# Bounds from the two-particle reduced Hamiltonian: 4 electrons in 4 orbitals of Fe(O)H₂ with its Fe–O bond stretched to 1.85 Å

Fe(O)H₂, trigonal planar at the metal, with its Fe–O bond stretched from 1.61 to 1.85 Å. Bond lengths in Å: Fe–H3 1.60. We keep 4 electrons in 4 localized ROHF/def2-SVP orbitals of the triplet, and freeze the other 32. Filled in the mean field: 1 = σ(Fe–H3). Half filled: 2 = p(O), 3 = d(Fe). Empty: 4 = σ*(Fe–H3).

H = Σ h_pq E_pq + ½ Σ (pq|rs) (E_pq E_rs − δ_qr E_ps), where E_pq = a†_p↑ a_q↑ + a†_p↓ a_q↓. It is defined by these rounded integrals, in units of 10 millihartree, with h_pq = h_qp and (pq|rs) = (qp|rs) = (rs|pq). Any others are zero.
h11 = −165, h22 = −129, h33 = −181, h44 = −133, h13 = 9, h14 = −9
(11|11) = 54, (11|22) = 20, (11|33) = 42, (11|44) = 41, (22|22) = 77, (22|33) = 29, (22|44) = 28, (33|33) = 86, (33|44) = 53, (44|44) = 43
(13|13) = 2, (14|14) = 11, (34|34) = 1
(11|14) = −7, (11|34) = −2, (22|13) = −2, (22|14) = 3, (22|34) = 1, (33|13) = −7, (33|14) = 13, (33|34) = −1, (44|13) = −3, (44|14) = 2, (44|34) = −1
(13|14) = −3, (13|34) = 1, (14|34) = 1

Proved bounds are rounded outwards, and the gaps between them come from the printed numbers. Means, estimates and other approximate numbers below are rounded one at a time, so a list of them can miss its exact total in the last digit, and one that shows as zero may just be small. The bounds and gains that are used to compare choices come from unrounded coefficients, so a proof with rounded ones can differ from them. Choices that are combined are tuned again together, so their gains do not simply add.

The aim is to bound the lowest energy E of 4 electrons from below, with a proof that diagonalizes only a two-particle matrix.

## A trial state

H is small enough to diagonalize numerically, so we use the ground state and its energy to choose a short trial state, allowing up to nine configurations and 36 determinants in all. For an upper bound, mix these configurations, where |2↑↑0⟩ means a†_1↑ a†_1↓ a†_2↑ a†_3↑ acting on the vacuum, and so on:
φ1 = |2↑↑0⟩
φ2 = |0↑↑2⟩
φ3 = |↑↑↓↑⟩ − |↓↑↑↑⟩
The determinant |2↑↑0⟩ has the energy −2·165 − 129 − 181 + 54 + 2·20 + 2·42 + 29 − 2 = −435. By the Slater–Condon rules, the lower triangle of ⟨φi|H + 435|φj⟩ is
φ1: 0
φ2: 11, 92
φ3: −2, 10, 72
Take ψ = 50 φ1 − 6 φ2 + 2 φ3. Then ⟨ψ|H + 435|ψ⟩ = −3640 and ⟨ψ|ψ⟩ = 2544, so E ≤ −435 − 3640/2544 ≤ −436.43.

## Putting every pair in the lowest pair state

Each of N particles belongs to N − 1 pairs, so H is the sum over all pairs of M/(N − 1), where M = h(1) + h(2) + (N − 1) v(1, 2) is Coleman's reduced Hamiltonian for two particles, and v is the repulsion. If M's lowest eigenvalue is m, then M − m is a sum of projectors on pair states, each of which contributes the square of an operator that removes a pair. There are N(N − 1)/2 pairs, so E ≥ N m/2.

Write s12 for the singlet pair state of orbitals 1 and 2, t12 for their triplets, and so on. The diagonal of M is 2 h_pp + (N − 1)(pp|pp) for s_pp, and h_pp + h_qq + (N − 1)((pp|qq) ± (pq|pq)) for s_pq and t_pq. All eigenvalues below include the off-diagonal elements too, and were bounded in exact arithmetic.

With N = 4 electrons, the diagonal is
s11 −168, s12 −234, s13 −214, s14 −142, s22 −27, s23 −223, s24 −178, s33 −104, s34 −152, s44 −137
t12 −234, t13 −226, t14 −208, t23 −223, t24 −178, t34 −158
Its lowest singlet and triplet eigenvalues are at least −234.78 and −235.55, so E ≥ −2·235.55 = −471.1.

The same can be done with the 4 holes. The completely filled state has the energy −132. Holes repel each other as electrons do, and their one-particle matrix is minus the Fock matrix of that state, h′_pq = −h_pq − Σ_r (2 (pq|rr) − (pr|rq)):
h′11 = −82, h′22 = −102, h′33 = −150, h′44 = −142, h′13 = 9, h′14 = −17, h′34 = 1

With N = 4 holes, the diagonal is
s11 −2, s12 −124, s13 −100, s14 −68, s22 27, s23 −165, s24 −160, s33 −42, s34 −130, s44 −155
t12 −124, t13 −112, t14 −134, t23 −165, t24 −160, t34 −136
Its lowest singlet and triplet eigenvalues are at least −168.25 and −168.25, so E ≥ −132 − 2·168.25 = −468.5.

Holes do better, so go on with holes. The bound is still about 32.1 below the upper bound.

## Limits on how the pairs can be distributed

From now on let s12 and t12 also stand for the mean numbers of hole pairs in those states, and n1 for the mean number of holes in orbital 1. Counting pairs gives 3 n1 = 2 s11 + Σ_q (s1q + t1q), over q ≠ 1. The bound lets all 6 pairs sit in one state, which fermions can't do. None of these quantities can be negative:
- 3 − Σ s, summed over all singlet states, which is half the excess of the total spin squared over its least value.
- 1 − n_p + s_pp, 2 − n_p − n_q + 2 s_pq and 6 − 3 n_p − 3 n_q + 2 t_pq, from squaring the operators that add a pair of holes (the D condition).
- n_p − 2 s_pp, n_p + s_pq − t_pq and 3 n_p − 3 s_pq − t_pq, from squaring the operators that flip a spin in p, or move a particle from p to q without or with a spin matrix (the G condition).
Subtracting any positive multiples of them from H only lowers it, and changes only the diagonal of M and a constant. Subtracting x s_pq or x t_pq lowers that element by 3x, and subtracting x n_p lowers each element by x for each of its particles in p.

Optimizing all 45 quantities together shows that they could raise the bound to about −450.52 (computed, not proved), and we look for a short proof that comes close to that. We add a few quantities at a time, and stop when the rest would close little of the gap to the upper bound.

## Round 1

The bound so far would be reached by about these numbers of pairs, after sharing out any under 0.1 among the rest:
s23 = 2.07, s24 = 0.93, t23 = 2.07, t24 = 0.93
They imply n ≈ (0.00, 2.00, 1.38, 0.62), against (0.03, 1.00, 1.00, 1.97) in ψ. By itself a quantity can help only if it is negative for these numbers, and it can be used most heavily if it is nearly zero in ψ. Each table has a selection of the quantities not yet subtracted. Of those that are clearly negative, it has up to seven that are most negative compared with their effect on M, and any with Σ s. Of those that are clearly positive, it has the one that is smallest in ψ. The last column is what each quantity would add alone, with the best multiples (computed, not proved).

| quantity | for these numbers | in ψ | gain |
| --- | --- | --- | --- |
| 1 − n2 + s22 | −1.00 | 0.00 | 6.1 |
| 1 − n3 + s33 | −0.38 | 0.00 | 0.6 |
| 2 − n1 − n4 + 2 s14 | 1.38 | 0.00 | 0.0 |
| 3 n2 − 3 s23 − t23 | −2.28 | 2.00 | 0.0 |
| 3 n3 − 3 s23 − t23 | −4.14 | 2.00 | 0.0 |
| 3 n4 − 3 s24 − t24 | −1.86 | 2.95 | 0.0 |

Optimizing these together, and leaving out those that add little, leads us to subtract
19.2(1 − n2 + s22) + 7.5(2 − n1 − n4 + 2 s14)

This leaves the constant 34.2 to pay, and the diagonal of M becomes
s11 13, s12 −97.3, s13 −92.5, s14 −98, s22 7.8, s23 −145.8, s24 −133.3, s33 −42, s34 −122.5, s44 −140
t12 −97.3, t13 −104.5, t14 −119, t23 −145.8, t24 −133.3, t34 −128.5
Its lowest singlet and triplet eigenvalues are at least −147.55 and −147.53, so E ≥ −132 − 2·147.55 − 34.2 = −461.3.

## Round 2

The bound so far would be reached by about these numbers of pairs, after sharing out any under 0.1 among the rest:
s23 = 1.23, s24 = 0.15, s44 = 2.95, t23 = 1.49, t24 = 0.18
They imply n ≈ (0.00, 1.02, 0.91, 2.08).

| quantity | for these numbers | in ψ | gain |
| --- | --- | --- | --- |
| 3 − Σ s | −1.33 | 1.00 | 0.0 |
| 1 − n3 + s33 | 0.09 | 0.00 | 0.0 |
| n4 − 2 s44 | −3.82 | 0.00 | 10.0 |
| 3 n2 − 3 s23 − t23 | −2.13 | 2.00 | 0.0 |
| 3 n3 − 3 s23 − t23 | −2.46 | 2.00 | 0.0 |
| 6 − 3 n2 − 3 n4 + 2 t24 | −2.92 | 0.05 | 4.8 |
| 2 − n3 − n4 + 2 s34 | −0.98 | 0.02 | 1.5 |
| 6 − 3 n3 − 3 n4 + 2 t34 | −2.95 | 0.05 | 7.0 |

Optimizing these together with the ones subtracted earlier, and leaving out those that add little, leads us to subtract, in all,
21.5(1 − n2 + s22) + 3.1(1 − n3 + s33) + 4.1(n4 − 2 s44)

This leaves the constant 24.6 to pay, and the diagonal of M becomes
s11 −2, s12 −102.5, s13 −96.9, s14 −72.1, s22 5.5, s23 −140.4, s24 −142.6, s33 −45.1, s34 −131, s44 −138.6
t12 −102.5, t13 −108.9, t14 −138.1, t23 −140.4, t24 −142.6, t34 −137
Its lowest singlet and triplet eigenvalues are at least −147.17 and −147.17, so E ≥ −132 − 2·147.17 − 24.6 = −450.94.

## Where the slack is

As we saw, all the quantities together give about −450.52. They only change the diagonal of M. The full D, Q and G conditions, whose squares also mix different orbitals, would give about −436.66 with the same limit on the spin (both computed, not proved).

The lower bound is at most 14.51 below the upper bound. Evaluating each nonnegative part in ψ shows where that slack lies.

| part | slack |
| --- | --- |
| 21.5(1 − n2 + s22) | 0.00 |
| 3.1(1 − n3 + s33) | 0.00 |
| 4.1(n4 − 2 s44) | 0.01 |
| the pairs above the lowest eigenvalue of M | 14.50 |

## Result

So −450.94 ≤ E ≤ −436.43 is proved for this Hamiltonian. The window is 14.51 wide (about 145 millihartree). Diagonalizing in floating point gives E ≈ −436.59, which isn't part of the proof.

# The same method for one S–H σ bond and one lone pair of the cation C[OH+]S

The cation CH₅OS⁺ (SMILES C[OH+]S). Bond lengths in Å: S–H8 1.34. We keep 4 electrons in 4 localized RHF/6-31G* orbitals, and freeze the other 30. Filled in the mean field: 1 = σ(S–H8), 2 = p(S). Empty: 3 = σ*(S–H8), 4 = outer hybrid(S). Outer orbitals lie beyond the valence shells.

H = Σ h_pq E_pq + ½ Σ (pq|rs) (E_pq E_rs − δ_qr E_ps), where E_pq = a†_p↑ a_q↑ + a†_p↓ a_q↓. It is defined by these rounded integrals, in units of 10 millihartree, with h_pq = h_qp and (pq|rs) = (qp|rs) = (rs|pq). Any others are zero.
h11 = −240, h22 = −191, h33 = −158, h44 = −110, h13 = −10, h24 = 27
(11|11) = 64, (11|22) = 41, (11|33) = 55, (11|44) = 44, (22|22) = 48, (22|33) = 38, (22|44) = 44, (33|33) = 54, (33|44) = 39, (44|44) = 44
(12|12) = 3, (13|13) = 13, (14|14) = 4, (23|23) = 2, (24|24) = 7, (34|34) = 4
(11|13) = −3, (11|24) = −11, (22|13) = 8, (22|24) = −8, (33|13) = −6, (33|24) = −8, (44|13) = 7, (44|24) = −9
(12|14) = −3, (12|23) = 2, (12|34) = −3, (13|24) = −3, (14|23) = −2, (14|34) = 4, (23|34) = −2

The aim is to bound the lowest energy E of 4 electrons from below, with a proof that diagonalizes only a two-particle matrix.

## A trial state

H is small enough to diagonalize numerically, so we use the ground state and its energy to choose a short trial state, allowing up to nine configurations and 36 determinants in all. For an upper bound, mix these configurations, where |2200⟩ means a†_1↑ a†_1↓ a†_2↑ a†_2↓ acting on the vacuum, and so on:
φ1 = |2200⟩
φ2 = |0220⟩
φ3 = |2002⟩
φ4 = |↑↓↑↓⟩ − |↑↓↓↑⟩ − |↓↑↑↓⟩ + |↓↑↓↑⟩
The determinant |2200⟩ has the energy −2·240 − 2·191 + 64 + 48 + 4·41 − 2·3 = −592. By the Slater–Condon rules, the lower triangle of ⟨φi|H + 592|φj⟩ is
φ1: 0
φ2: 13, 144
φ3: 7, 0, 168
φ4: 10, −6, −6, 592
Take ψ = 50 φ1 − 5 φ2 − 2 φ3 − φ4. Then ⟨ψ|H + 592|ψ⟩ = −4120 and ⟨ψ|ψ⟩ = 2533, so E ≤ −592 − 4120/2533 ≤ −593.62.

## Putting every pair in the lowest pair state

All eigenvalues below include the off-diagonal elements too, and were bounded in exact arithmetic.

With N = 4 electrons, the diagonal is
s11 −288, s12 −299, s13 −194, s14 −206, s22 −238, s23 −229, s24 −148, s33 −154, s34 −139, s44 −88
t12 −317, t13 −272, t14 −230, t23 −241, t24 −190, t34 −163
Its lowest singlet and triplet eigenvalues are at least −306.17 and −318.04, so E ≥ −2·318.04 = −636.08.

The same can be done with the 4 holes. The completely filled state has the energy −210. Holes repel each other as electrons do, and their one-particle matrix is minus the Fock matrix of that state, h′_pq = −h_pq − Σ_r (2 (pq|rr) − (pr|rq)):
h′11 = −84, h′22 = −91, h′33 = −141, h′44 = −173, h′13 = −5, h′24 = 23

With N = 4 holes, the diagonal is
s11 24, s12 −43, s13 −21, s14 −113, s22 −38, s23 −112, s24 −111, s33 −120, s34 −185, s44 −214
t12 −61, t13 −99, t14 −137, t23 −124, t24 −153, t34 −209
Its lowest singlet and triplet eigenvalues are at least −220.06 and −209.61, so E ≥ −210 − 2·220.06 = −650.12.

Electrons do better, so go on with electrons. The bound is still about 42.5 below the upper bound.

## Limits on how the pairs can be distributed

From now on let s12 and t12 also stand for the mean numbers of electron pairs in those states, and n1 for the mean number of electrons in orbital 1. Counting pairs gives 3 n1 = 2 s11 + Σ_q (s1q + t1q), over q ≠ 1. None of these quantities can be negative:
- 3 − Σ s, summed over all singlet states, which is half the excess of the total spin squared over its least value.
- 1 − n_p + s_pp, 2 − n_p − n_q + 2 s_pq and 6 − 3 n_p − 3 n_q + 2 t_pq, from squaring the operators that add a pair of electrons (the Q condition).
- n_p − 2 s_pp, n_p + s_pq − t_pq and 3 n_p − 3 s_pq − t_pq, from squaring the operators that flip a spin in p, or move a particle from p to q without or with a spin matrix (the G condition).
Subtracting x s_pq or x t_pq lowers that element by 3x, and subtracting x n_p lowers each element by x for each of its particles in p.

Optimizing all 45 quantities together shows that they could raise the bound to about −606.89 (computed, not proved), and we look for a short proof that comes close to that.

## Round 1

The bound so far would be reached by about these numbers of pairs, after sharing out any under 0.1 among the rest:
t12 = 6
They imply n ≈ (2.00, 2.00, 0.00, 0.00), against (1.98, 2.00, 0.02, 0.00) in ψ. The last column is what each quantity would add alone, with the best multiples (computed, not proved).

| quantity | for these numbers | in ψ | gain |
| --- | --- | --- | --- |
| 3 − Σ s | 3.00 | 0.00 | 0.0 |
| 1 − n1 + s11 | −1.00 | 0.01 | 7.3 |
| 1 − n2 + s22 | −1.00 | 0.00 | 13.8 |
| 2 − n1 − n2 + 2 s12 | −2.00 | 0.00 | 4.1 |
| n1 + s12 − t12 | −4.00 | 0.01 | 8.2 |
| n2 + s12 − t12 | −4.00 | 0.02 | 8.1 |

Optimizing these together, and leaving out those that add little, leads us to subtract
11.4(3 − Σ s) + 30.7(1 − n2 + s22) + 7.9(n2 + s12 − t12)

This leaves the constant 64.9 to pay, and the diagonal of M becomes
s11 −253.8, s12 −265.7, s13 −159.8, s14 −171.8, s22 −250.3, s23 −172, s24 −91, s33 −119.8, s34 −104.8, s44 −53.8
t12 −270.5, t13 −272, t14 −230, t23 −218.2, t24 −167.2, t34 −163
Its lowest singlet and triplet eigenvalues are at least −272.12 and −272.09, so E ≥ −2·272.12 − 64.9 = −609.14.

## Round 2

The bound so far would be reached by about these numbers of pairs, after sharing out any under 0.1 among the rest:
s11 = 1.62, s12 = 0.99, s22 = 0.33, t12 = 2.37, t13 = 0.69
They imply n ≈ (2.43, 1.34, 0.23, 0.00).

| quantity | for these numbers | in ψ | gain |
| --- | --- | --- | --- |
| n1 − 2 s11 | −0.81 | 0.00 | 1.5 |
| 3 n2 − 3 s12 − t12 | −1.32 | 0.06 | 1.4 |
| 2 − n1 − n3 + 2 s13 | −0.66 | 0.00 | 1.1 |
| 6 − 3 n1 − 3 n3 + 2 t13 | −0.60 | 0.00 | 2.0 |
| n3 + s13 − t13 | −0.46 | 0.02 | 0.7 |
| 2 − n1 − n4 + 2 s14 | −0.43 | 0.02 | 1.3 |
| 6 − 3 n1 − 3 n4 + 2 t14 | −1.29 | 0.06 | 1.5 |
| n3 + s23 − t23 | 0.23 | 0.00 | 0.0 |

Optimizing these together with the ones subtracted earlier, and leaving out those that add little, leads us to subtract, in all,
21.2(1 − n2 + s22) + 2(n2 + s12 − t12) + 6.2(6 − 3 n1 − 3 n3 + 2 t13)

This leaves the constant 58.4 to pay, and the diagonal of M becomes
s11 −250.8, s12 −267.2, s13 −156.8, s14 −187.4, s22 −263.2, s23 −191.2, s24 −128.8, s33 −116.8, s34 −120.4, s44 −88
t12 −273.2, t13 −272, t14 −211.4, t23 −203.2, t24 −170.8, t34 −144.4
Its lowest singlet and triplet eigenvalues are at least −274.32 and −274.37, so E ≥ −2·274.37 − 58.4 = −607.14.

## Where the slack is

As we saw, all the quantities together give about −606.89. They only change the diagonal of M. The full D, Q and G conditions, whose squares also mix different orbitals, would give about −593.83 with the same limit on the spin (both computed, not proved).

The lower bound is at most 13.52 below the upper bound.

| part | slack |
| --- | --- |
| 21.2(1 − n2 + s22) | 0.03 |
| 2(n2 + s12 − t12) | 0.05 |
| 6.2(6 − 3 n1 − 3 n3 + 2 t13) | 0.01 |
| the pairs above the lowest eigenvalue of M | 13.42 |
| rounding of the total and of the rows above | 0.01 |

## Result

So −607.14 ≤ E ≤ −593.62 is proved for this Hamiltonian. The window is 13.52 wide (about 135 millihartree). Diagonalizing in floating point gives E ≈ −593.77, which isn't part of the proof.

# The same method for 8 electrons in 6 orbitals of dimethyl peroxide

Dimethyl peroxide (C₂H₆O₂, SMILES COOC, with its heavy atoms numbered from the left). Bond lengths in Å: O2–O3 1.42; C4–H9 1.09. We keep 8 electrons in 6 localized RHF/cc-pVDZ orbitals, and freeze the other 26. Filled in the mean field: 1 = σ(O2–O3), 2 = σ(C4–H9), 3 = p(O2), 4 = p(O3). Empty: 5 = σ*(O2–O3), 6 = σ*(C4–H9).

H = Σ h_pq E_pq + ½ Σ (pq|rs) (E_pq E_rs − δ_qr E_ps), where E_pq = a†_p↑ a_q↑ + a†_p↓ a_q↓. It is defined by these rounded integrals, in units of 10 millihartree, with h_pq = h_qp and (pq|rs) = (qp|rs) = (rs|pq). Any others are zero.
h11 = −432, h22 = −289, h33 = −350, h44 = −365, h55 = −357, h66 = −201, h12 = −1, h13 = −1, h14 = −1, h15 = 5, h16 = 4, h24 = −7, h25 = 2, h26 = −17, h34 = 3, h45 = 1, h46 = 10, h56 = 1
(11|11) = 75, (11|22) = 25, (11|33) = 57, (11|44) = 57, (11|55) = 71, (11|66) = 26, (22|22) = 70, (22|33) = 21, (22|44) = 29, (22|55) = 25, (22|66) = 63, (33|33) = 78, (33|44) = 33, (33|55) = 58, (33|66) = 21, (44|44) = 78, (44|55) = 58, (44|66) = 29, (55|55) = 72, (55|66) = 25, (66|66) = 62
(13|13) = 3, (14|14) = 3, (15|15) = 22, (26|26) = 15, (35|35) = 3, (45|45) = 3, (46|46) = 1
(11|16) = −1, (11|25) = −1, (11|26) = 3, (11|46) = −3, (22|13) = 1, (22|15) = −3, (22|24) = −1, (22|25) = 1, (22|46) = 2, (33|15) = 18, (33|16) = −1, (33|25) = −1, (33|26) = 1, (33|46) = −1, (44|15) = −18, (44|16) = −1, (44|24) = 1, (44|25) = −1, (44|26) = 4, (44|46) = −5, (44|56) = 1, (55|16) = −1, (55|25) = −1, (55|26) = 3, (55|46) = −3, (66|13) = 1, (66|15) = −3, (66|24) = −1, (66|25) = 1, (66|46) = 2
(13|35) = 3, (14|45) = −3, (15|26) = −1, (15|46) = 2, (15|56) = −1, (24|26) = 1, (26|46) = −1

The aim is to bound the lowest energy E of 8 electrons from below, with a proof that diagonalizes only a two-particle matrix.

## A trial state

H is small enough to diagonalize numerically, so we use the ground state and its energy to choose a short trial state, allowing up to nine configurations and 36 determinants in all. For an upper bound, mix these configurations, where |2↑22↓0⟩ means a†_1↑ a†_1↓ a†_2↑ a†_3↑ a†_3↓ a†_4↑ a†_4↓ a†_5↓ acting on the vacuum, and so on:
φ1 = |222200⟩
φ2 = |022220⟩
φ3 = |202202⟩
φ4 = |2↑22↓0⟩ − |2↓22↑0⟩
φ5 = |222↑↓0⟩ − |222↓↑0⟩
φ6 = |↑22↑↓↓⟩ − |↑22↓↓↑⟩ − |↓22↑↑↓⟩ + |↓22↓↑↑⟩
φ7 = |220220⟩
φ8 = |222020⟩
The determinant |222200⟩ has the energy −2·432 − 2·289 − 2·350 − 2·365 + 75 + 70 + 78 + 78 + 4·25 + 4·57 + 4·57 + 4·21 + 4·29 + 4·33 − 2·3 − 2·3 = −1695. By the Slater–Condon rules, the lower triangle of ⟨φi|H + 1695|φj⟩ is
φ1: 0
φ2: 22, 155
φ3: 15, 0, 170
φ4: −6, 0, 0, 166
φ5: 2, 0, 0, 14, 78
φ6: −8, −8, 0, 0, 2, 724
φ7: 3, 3, 0, 0, 0, 0, 108
φ8: 3, 3, 0, 0, 2, 0, 0, 106
Take ψ = 100 φ1 − 14 φ2 − 9 φ3 + 4 φ4 − 3 φ5 + φ6 − 2 φ7 − 2 φ8. Then ⟨ψ|H + 1695|ψ⟩ = −49276 and ⟨ψ|ψ⟩ = 10339, so E ≤ −1695 − 49276/10339 ≤ −1699.76.

## Putting every pair in the lowest pair state

All eigenvalues below include the off-diagonal elements too, and were bounded in exact arithmetic.

With N = 8 electrons, the diagonal is
s11 −339, s12 −546, s13 −362, s14 −377, s15 −138, s16 −451, s22 −88, s23 −492, s24 −451, s25 −471, s26 56, s33 −154, s34 −484, s35 −280, s36 −404, s44 −184, s45 −295, s46 −356, s55 −210, s56 −383, s66 32
t12 −546, t13 −404, t14 −419, t15 −446, t16 −451, t23 −492, t24 −451, t25 −471, t26 −154, t34 −484, t35 −322, t36 −404, t45 −337, t46 −370, t56 −383
Its lowest singlet and triplet eigenvalues are at least −550.86 and −551.01, so E ≥ −4·551.01 = −2204.04.

The same can be done with the 4 holes. The completely filled state has the energy −1261. Holes repel each other as electrons do, and their one-particle matrix is minus the Fock matrix of that state, h′_pq = −h_pq − Σ_r (2 (pq|rr) − (pr|rq)):
h′11 = −87, h′22 = −92, h′33 = −102, h′44 = −118, h′55 = −161, h′66 = −173, h′12 = 1, h′13 = −3, h′14 = 1, h′15 = 7, h′16 = 2, h′24 = 8, h′25 = 2, h′26 = −5, h′34 = −3, h′45 = −1, h′46 = 4, h′56 = −3

With N = 4 holes, the diagonal is
s11 51, s12 −104, s13 −9, s14 −25, s15 31, s16 −182, s22 26, s23 −131, s24 −123, s25 −178, s26 −31, s33 30, s34 −121, s35 −80, s36 −212, s44 −2, s45 −96, s46 −201, s55 −106, s56 −259, s66 −160
t12 −104, t13 −27, t14 −43, t15 −101, t16 −182, t23 −131, t24 −123, t25 −178, t26 −121, t34 −121, t35 −98, t36 −212, t45 −114, t46 −207, t56 −259
Its lowest singlet and triplet eigenvalues are at least −260.03 and −259.82, so E ≥ −1261 − 2·260.03 = −1781.06.

Holes do better, so go on with holes. The bound is still about 81.3 below the upper bound.

## Limits on how the pairs can be distributed

From now on let s12 and t12 also stand for the mean numbers of hole pairs in those states, and n1 for the mean number of holes in orbital 1. Counting pairs gives 3 n1 = 2 s11 + Σ_q (s1q + t1q), over q ≠ 1. None of these quantities can be negative:
- 3 − Σ s, summed over all singlet states, which is half the excess of the total spin squared over its least value.
- 1 − n_p + s_pp, 2 − n_p − n_q + 2 s_pq and 6 − 3 n_p − 3 n_q + 2 t_pq, from squaring the operators that add a pair of holes (the D condition).
- n_p − 2 s_pp, n_p + s_pq − t_pq and 3 n_p − 3 s_pq − t_pq, from squaring the operators that flip a spin in p, or move a particle from p to q without or with a spin matrix (the G condition).
Subtracting x s_pq or x t_pq lowers that element by 3x, and subtracting x n_p lowers each element by x for each of its particles in p.

Optimizing all 103 quantities together shows that they could raise the bound to about −1711.47 (computed, not proved), and we look for a short proof that comes close to that.

## Round 1

The bound so far would be reached by about these numbers of pairs, after sharing out any under 0.1 among the rest:
s56 = 6
They imply n ≈ (0.00, 0.00, 0.00, 0.00, 2.00, 2.00), against (0.04, 0.02, 0.00, 0.00, 1.96, 1.98) in ψ. The last column is what each quantity would add alone, with the best multiples (computed, not proved).

| quantity | for these numbers | in ψ | gain |
| --- | --- | --- | --- |
| 3 − Σ s | −3.00 | 0.00 | 0.2 |
| 1 − n5 + s55 | −1.00 | 0.02 | 44.7 |
| 1 − n6 + s66 | −1.00 | 0.01 | 37.2 |
| 2 − n5 − n6 + 2 s56 | 10.00 | 0.00 | 0.0 |
| 6 − 3 n5 − 3 n6 + 2 t56 | −6.00 | 0.00 | 0.2 |
| 3 n5 − 3 s56 − t56 | −12.00 | 0.05 | 0.4 |
| 3 n6 − 3 s56 − t56 | −12.00 | 0.13 | 0.4 |

Optimizing these together, and leaving out those that add little, leads us to subtract
23.8(1 − n5 + s55) + 27.7(1 − n6 + s66) + 8.2(2 − n5 − n6 + 2 s56) + 9.4(3 n5 − 3 s56 − t56)

This leaves the constant 67.9 to pay, and the diagonal of M becomes
s11 51, s12 −104, s13 −9, s14 −25, s15 34.8, s16 −146.1, s22 26, s23 −131, s24 −123, s25 −174.2, s26 4.9, s33 30, s34 −121, s35 −76.2, s36 −176.1, s44 −2, s45 −92.2, s46 −165.1, s55 −169.8, s56 −183.9, s66 −171.3
t12 −104, t13 −27, t14 −43, t15 −97.2, t16 −146.1, t23 −131, t24 −123, t25 −174.2, t26 −85.1, t34 −121, t35 −94.2, t36 −176.1, t45 −110.2, t46 −171.1, t56 −191.1
Its lowest singlet and triplet eigenvalues are at least −193 and −192.98, so E ≥ −1261 − 2·193 − 67.9 = −1714.9.

## Round 2

The bound so far would be reached by about these numbers of pairs, after sharing out any under 0.1 among the rest:
s46 = 0.3, s55 = 0.82, s56 = 0.9, s66 = 0.99, t25 = 0.15, t56 = 2.84
They imply n ≈ (0.00, 0.05, 0.00, 0.10, 1.84, 2.01).

| quantity | for these numbers | in ψ | gain |
| --- | --- | --- | --- |
| n2 + s25 − t25 | −0.10 | 0.01 | 0.1 |
| 2 − n2 − n6 + 2 s26 | −0.06 | 0.00 | 0.5 |
| 6 − 3 n2 − 3 n6 + 2 t26 | −0.17 | 0.00 | 0.4 |
| 6 − 3 n4 − 3 n6 + 2 t46 | −0.32 | 0.05 | 0.3 |
| 3 n4 − 3 s46 − t46 | −0.60 | 0.00 | 1.4 |
| 6 − 3 n5 − 3 n6 + 2 t56 | 0.13 | 0.00 | 0.0 |
| n5 + s56 − t56 | −0.10 | 0.02 | 0.5 |

Optimizing these together with the ones subtracted earlier, and leaving out those that add little, leads us to subtract, in all,
29.2(1 − n5 + s55) + 22.9(1 − n6 + s66) + 8.5(3 n4 − 3 s46 − t46) + 4.3(n5 + s56 − t56) + 5.5(3 n5 − 3 s56 − t56)

This leaves the constant 52.1 to pay, and the diagonal of M becomes
s11 51, s12 −104, s13 −9, s14 −50.5, s15 39.4, s16 −159.1, s22 26, s23 −131, s24 −148.5, s25 −169.6, s26 −8.1, s33 30, s34 −146.5, s35 −71.6, s36 −189.1, s44 −53, s45 −113.1, s46 −127.1, s55 −176.8, s56 −191.1, s66 −182.9
t12 −104, t13 −27, t14 −68.5, t15 −92.6, t16 −159.1, t23 −131, t24 −148.5, t25 −169.6, t26 −98.1, t34 −146.5, t35 −89.6, t36 −189.1, t45 −131.1, t46 −184.1, t56 −198.3
Its lowest singlet and triplet eigenvalues are at least −199.95 and −199.95, so E ≥ −1261 − 2·199.95 − 52.1 = −1713.

## Where the slack is

As we saw, all the quantities together give about −1711.47. They only change the diagonal of M. The full D, Q and G conditions, whose squares also mix different orbitals, would give about −1699.98 with the same limit on the spin (both computed, not proved).

The lower bound is at most 13.24 below the upper bound.

| part | slack |
| --- | --- |
| 29.2(1 − n5 + s55) | 0.58 |
| 22.9(1 − n6 + s66) | 0.18 |
| 8.5(3 n4 − 3 s46 − t46) | 0.00 |
| 4.3(n5 + s56 − t56) | 0.07 |
| 5.5(3 n5 − 3 s56 − t56) | 0.26 |
| the pairs above the lowest eigenvalue of M | 12.15 |

## Result

So −1713.00 ≤ E ≤ −1699.76 is proved for this Hamiltonian. The window is 13.24 wide (about 132 millihartree). Diagonalizing in floating point gives E ≈ −1699.93, which isn't part of the proof.